Josephson array at offset charge 1/3 on the anisotropic triangular lattice: moment bootstrap

On the infinite anisotropic triangular lattice (parallel chains, joined by zigzag bonds), each site has a phase θ and an integer charge n = −i∂/∂θ. A site has 2 chain bonds and 4 zigzag bonds. With ν = n − 1/3 and θ_ij = θ_i − θ_j,
H = ½ Σ ν_i² − 0.1 Σ_chain cos θ_ij − 0.2 Σ_zigzag cos θ_ij.
Bound the ground-state energy per site, e.

Bounds and proved ranges are rounded outwards (lower ends down, upper ends up). Gaps come from the rounded bounds.

A first lower bound is an uncertainty relation. Let C + iS = 0.1 Σ_chain exp i(θ − θ_j) + 0.2 Σ_zigzag exp i(θ − θ_j) around a site, so that C² + S² ≤ 1. For A = ν − i(0.6)S, A†A ≥ 0 reads ν² ≥ 0.6C − 0.36S². A site's energy is at least ½ν² − ½C ≥ 0.18C² − 0.2C − 0.18, so e ≥ −53/225. Using instead ν² ≥ 1/9 and C ≤ 1 gives −4/9.

Trial states give the upper bounds −0.0667 from a mean-field product with ⟨n⟩ = 0.32 and |⟨exp iθ⟩| = 0.69; −0.0713 from a product of clusters of 4 sites.

The bootstrap works with the moments of a large periodic lattice's ground state, which stays a ground state when averaged over the space group, complex conjugation and the global phase. Let 1 be a neighbour of site 0 across a chain bond and 2 be a neighbour across a zigzag bond, with a prime for another such neighbour, and average over the choices. Products are Weyl-ordered. Then
e = ½⟨ν²⟩ − 0.1⟨cos(θ₀ − θ₁)⟩ − 0.4⟨cos(θ₀ − θ₂)⟩.
Minimizing this under constraints that the ground state obeys gives a lower bound. For any operators O, the matrix ⟨O†O′⟩ is positive (positivity), and ⟨[H, O]⟩ = 0 (stationarity). As no O can lower the energy, the matrix G(O, O′) = ½⟨O†[H, O′] + O′†[H, O]⟩ is positive too (stability). For example,
⟨[H, ν₀ exp i(θ₀ − θ₁)]⟩ = −0.05 − 0.05⟨cos(θ₁ − θ₁′)⟩ − 0.4⟨cos(θ₁ − θ₂)⟩ − ⟨ν₀ν₁ cos(θ₀ − θ₁)⟩ + ⟨ν₀² cos(θ₀ − θ₁)⟩ + 0.05⟨cos(2θ₀ − 2θ₁)⟩ + 0.05⟨cos(2θ₀ − θ₁ − θ₁′)⟩ + 0.4⟨cos(2θ₀ − θ₁ − θ₂)⟩ = 0
⟨[H, ν₀ exp i(θ₀ − θ₂)]⟩ = −0.1 − 0.1⟨cos(θ₁ − θ₂)⟩ − 0.3⟨cos(θ₂ − θ₂′)⟩ − ⟨ν₀ν₂ cos(θ₀ − θ₂)⟩ + ⟨ν₀² cos(θ₀ − θ₂)⟩ + 0.1⟨cos(2θ₀ − 2θ₂)⟩ + 0.1⟨cos(2θ₀ − θ₁ − θ₂)⟩ + 0.3⟨cos(2θ₀ − θ₂ − θ₂′)⟩ = 0
G(exp(iθ), exp(iθ)) = 1/2 + ⟨ν⟩
G(exp(−iθ), exp(−iθ)) = 1/2 − ⟨ν⟩
G(exp i(θ₀ − θ₁), exp i(θ₀ − θ₁)) = 1

The first rung is positivity for the operators 1, ν₀, and ν_j and exp ±iθ_0j for the 6 neighbours j of site 0. Later rungs add stationarity and stability, which grow with the moments in use, and these groups of operators (not counting any that the first rung has):
phases (19 operators): exp iθ within two steps
two-step (54 operators): exp iθ_ik for two-step paths ijk that contain site 0
doubles (12 operators): exp 2iθ_ij on bonds at site 0
kicks (76 operators): exp iθ_i times 1, ν_i, ν_j or exp iθ_ij, and adjoints, on the same bonds
currents (24 operators): ν_i exp ±iθ_ij there
integers: ⟨O†N(N − 1)O′⟩ is positive for phase factors O, as N = n₀ or n₀ + n_j is a whole number
Each dual certificate is checked in interval arithmetic. Its residual is controlled by a priori bounds from ⟨ν²⟩ ≤ 1.2, which holds because e is at most the energy of n = 0.

Each row keeps the earlier constraints. Where there was a choice, the first column shows the gap that each candidate would leave, and the best was taken. Gaps to −0.0713 are relative to the best trial state's gain over the state n = 0, which is 1/18 + 0.0713 ≈ 0.1269.
gap if added | added | moments | largest matrix | e ≥ | gap | seconds (other candidates excluded)
– | first rung | 31 | 20 | −0.1727 | 80% | 0.02
phases 80%, two-step 65%, doubles 56%, kicks 43%, currents 43%, integers 79%, stationarity 80%, stability 80% | kicks | 123 | 38 | −0.1257 | 43% | 0.08
phases 43%, two-step 42%, doubles 43%, currents 43%, integers 38%, stationarity 42%, stability 43% | integers | 259 | 38 | −0.1198 | 38% | 0.1
phases 38%, two-step 37%, doubles 38%, currents 34%, stationarity 37%, stability 38% | currents | 265 | 44 | −0.1144 | 34% | 0.2
phases 34%, two-step 27%, doubles 32%, stationarity 32%, stability 34% | two-step | 1410 | 98 | −0.1050 | 27% | 3
phases 27%, doubles 25%, stationarity 26%, stability 27% | doubles | 1493 | 110 | −0.1034 | 25% | 3
phases 25%, stationarity 25%, stability 25% | stationarity | 1493 | 110 | −0.1024 | 25% | 3
phases 25%, stability 25% | phases | 1493 | 110 | −0.1024 | 25% | 2
– | stability | 1667 | 110 | −0.1024 | 25% | 4
The last rung has 69 stationarity equations. Its gap is 34% without currents, 33% without integers, 32% without two-step, 26% without doubles and still 25% without any one of stationarity, kicks, stability or phases.

Some optimal moments of the first and last rungs follow. They are uncertified, and quantities at an optimum use their unrounded values. Extremizing a moment on the last rung, with the energy held below the best trial state's, proves a range for it. A dash marks a first-rung moment that isn't in e.
moment | first rung | last rung | proved range
⟨ν⟩ | – | −0.03 | −0.20 to 0.19
⟨ν²⟩ | 0.20 | 0.33 | 0.24 to 0.47
⟨cos(θ₀ − θ₁)⟩ | 0.54 | 0.52 | 0.28 to 0.62
⟨cos(θ₀ − θ₂)⟩ | 0.55 | 0.54 | 0.38 to 0.62
⟨ν₀ν₁⟩ | – | −0.04 | −0.17 to 0.11
⟨cos(2θ₀ − 2θ₁)⟩ | – | 0.07 | −0.09 to 0.17
The mean charge ⟨n⟩ = ⟨ν⟩ + 1/3 is strictly between 0 and 1, which excludes a Mott insulator of integer filling. In all, −0.1024 ≤ e ≤ −0.0713. Fitted to the last rung's moments, the operator A ≈ ν₀ + 0.034 − 0.18i Σ_chain sin θ_0j − 0.24i Σ_zigzag sin θ_0j + 0.062i Σ_chain sin 2θ_0j + 0.066i Σ_zigzag sin 2θ_0j has ⟨A†A⟩ = 0.011 before rounding, against 0.33 for its first term alone, so its square is a nearly tight constraint.

With kicks, integers, currents, two-step and doubles added, at other Josephson couplings:
factor | e ≥ | trial state's e | ⟨ν⟩
1/4 | 0.0514 | 0.0528 | −0.34 to −0.23
1/2 | 0.015 | 0.033 | −0.33 to 0.12
2 | −0.406 | −0.345 | −0.35 to 0.35
4 | −1.123 | −1.068 | −0.33 to 0.33